Stretching zero-point energy of succinonitrile

Consider the 9 bonds of succinonitrile (SMILES N#CCCC#N), with the dihedral C–C–C–C near 180°, leaving out all other motion: 1 and 2 are C–C (1.464 Å, a = 1.83 Å⁻¹); 3 is C–C (1.547 Å, a = 1.75 Å⁻¹); 4 and 5 are C–N (1.158 Å, a = 2.15 Å⁻¹); 6, 7, 8 and 9 are C–H (1.102 Å, a = 1.94 Å⁻¹). With Δrᵢ a bond's extension and aᵢ its Morse parameter, let xᵢ = aᵢΔrᵢ ∈ ℝ, pᵢ = −i∂/∂xᵢ and yᵢ = 1 − exp(−xᵢ). Wilson's kinetic matrix and B3LYP/def2-SVP force constants, rounded and without couplings under 0.4%, give symmetric matrices g and f. In cm⁻¹, H = p·gp + y·fy, with

p·gp = 9.41(p₁² + p₂²) + 8.6p₃² + 12.1(p₄² + p₅²) + 68.2(p₆² + p₇² + p₈² + p₉²) − 3.4(p₁p₃ + p₂p₃) − 11(p₁p₅ + p₂p₄) − 3.2(p₁p₆ + p₁p₇ + p₂p₈ + p₂p₉) − 3.3(p₃p₆ + p₃p₇ + p₃p₈ + p₃p₉) − 3.1(p₆p₇ + p₈p₉),
y·fy = 40000(y₁² + y₂²) + 34600y₃² + 109000(y₄² + y₅²) + 35200(y₆² + y₇² + y₈² + y₉²) + 420y₁y₂ + 3700(y₁y₃ + y₂y₃) + 1100(y₁y₅ + y₂y₄) + 1600(y₁y₆ + y₁y₇ + y₂y₈ + y₂y₉) − 650(y₃y₄ + y₃y₅) + 1000(y₃y₆ + y₃y₇ + y₃y₈ + y₃y₉) + 450(y₆y₇ + y₈y₉).

Bound its lowest eigenvalue E. All claims are about this model, not about experiment.

Bounds, including any figure marked "at least", are rounded outwards (lower ones down, upper ones up); within lower bounds, ε and d·η/2 are rounded up, and the bonds' energies down. The percentages below come from the printed numbers.

Uncoupled, each bond would be a Morse oscillator with energy √(gᵢᵢfᵢᵢ) − gᵢᵢ/4, in all 2·611.162 + 543.341 + 2·1145.409 + 4·1532.350 = 10185.883. Since |2gᵢⱼpᵢpⱼ| ≤ ε(gᵢᵢpᵢ² + gⱼⱼpⱼ²) for ε = |gᵢⱼ|/√(gᵢᵢgⱼⱼ), and likewise for f, paying for the cross terms leaves the shares (0.167, 0.167, 0.346, 0.484, 0.484, 0.844, 0.844, 0.844, 0.844) of the gᵢᵢ and (0.891, 0.891, 0.828, 0.985, 0.985, 0.956, 0.956, 0.956, 0.956) of the fᵢᵢ. So E ≥ 2·236.26 + 291.22 + 2·791.48 + 4·1377.36 = 7856.14, and with one quantum in bond 1 the next level is at least 8326.31.

Completing a square with any vector field F(x) gives p·gp ≥ div F − F·g⁻¹F. Take F = N(y − η) for a matrix N with diagonal d, so that div F = Σdᵢ(1 − yᵢ), and put η = f⁻¹d/2. What remains is a quadratic form, and

E ≥ tr N − d·η/2 whenever f − Nᵀg⁻¹N ⪰ 0.

For N = diag(280.8, 280.8, 299, 807.9, 807.9, 1450.7, 1450.7, 1450.7, 1450.7) that matrix has the pivots 27700, 27700, 22600, 24400, 23900, 3180, 2360, 2410, 18.5, and E ≥ 8279.2 − 63.26. The choice N = √(gf) makes the matrix vanish. Its trace is half the sum of the harmonic frequencies 875.8, 1000.0, 1166.7, 2395.2, 2395.5, 3071.7, 3071.8, 3123.8, 3123.8, which before their rounding is at least 10112.17. It has d = (566.36, 566.36, 530.84, 1127.55, 1127.55, 1548.37, 1548.37, 1548.37, 1548.37) and η = (0.00584, 0.00584, 0.00589, 0.00516, 0.00516, 0.0216, 0.0216, 0.0216, 0.0216), whose unrounded values give d·η/2 ≤ 77.71.

From above, take the product of exp(−bᵢ(1 − mᵢ)xᵢ + bᵢyᵢ), with b = (65.2, 65.2, 63.43, 94.91, 94.91, 22.72, 22.72, 22.72, 22.72) and means ⟨y⟩ = m = (0.00642, 0.00642, 0.00604, 0.00525, 0.00525, 0.0216, 0.0216, 0.0216, 0.0216). Its energy is 5055.15 (kinetic) + 5054.74 (variances) + 78.43 (m·fm). Ritz's method multiplies it by polynomials in y. Each distance below is to the best opposite bound, 10034.46 or 10034.95, relative to the anharmonic correction 77.71.

method | bound | distance | time
N diagonal | ≥ 8215.94 | 2340% | 50 ms
N on bonds that meet (37 entries) | ≥ 9981.3 | 69% | 70 ms
N full (81 entries) | ≥ 10034.46 | 0.63% | 40 ms
degree 0 (1 function) | ≤ 10188.4 | 198% | 60 ms
degree 2 (55 functions) | ≤ 10047.5 | 17% | 70 ms
degree 4 (715 functions) | ≤ 10035.9 | 1.9% | 100 ms
degree 6 (5005 functions) | ≤ 10034.95 | 0.63% | 500 ms

Temple's inequality cannot start, since 8326.31 is 1710 below the trial energy. So 10034.46 ≤ E ≤ 10034.95 for succinonitrile, and the uncoupled value is too high by at least 150.

Forcing some entries of N to zero, and maximizing its trace again, shows what the 5 kinds of pair with the largest |NᵢⱼNⱼᵢ| are worth; the loss is the fall in the lower bound. Couplings are relative to the geometric mean of the diagonal, and the correlation of the y's is the Ritz state's.

pairs | bonds | in g | in f | correlation | loss
(1,5) (2,4) | C–C, C–N | −0.515 | 0.008 | −0.269 | 890
(1,3) (2,3) | C–C, C–C | −0.189 | 0.050 | −0.132 | 120
(3,6) (3,7) (3,8) (3,9) | C–C, C–H | −0.068 | 0.014 | −0.036 | 99
(6,7) (8,9) | C–H, C–H | −0.023 | 0.006 | −0.014 | 51
(1,6) (1,7) (2,8) (2,9) | C–C, C–H | −0.063 | 0.021 | −0.040 | 67

For other masses, recalculate the full N, and the Ritz value at degree 6 with b and m adapted to the new g. A deuteron on bond 6 makes g₆₆ = 36.75 and 9627.95 ≤ E ≤ 9628.44.

Gaps and ratios use the printed bounds unless stated. Intermediate decimals and uncertified values are each rounded from full precision. The final lower bound is that of the full N, kept to eight decimals.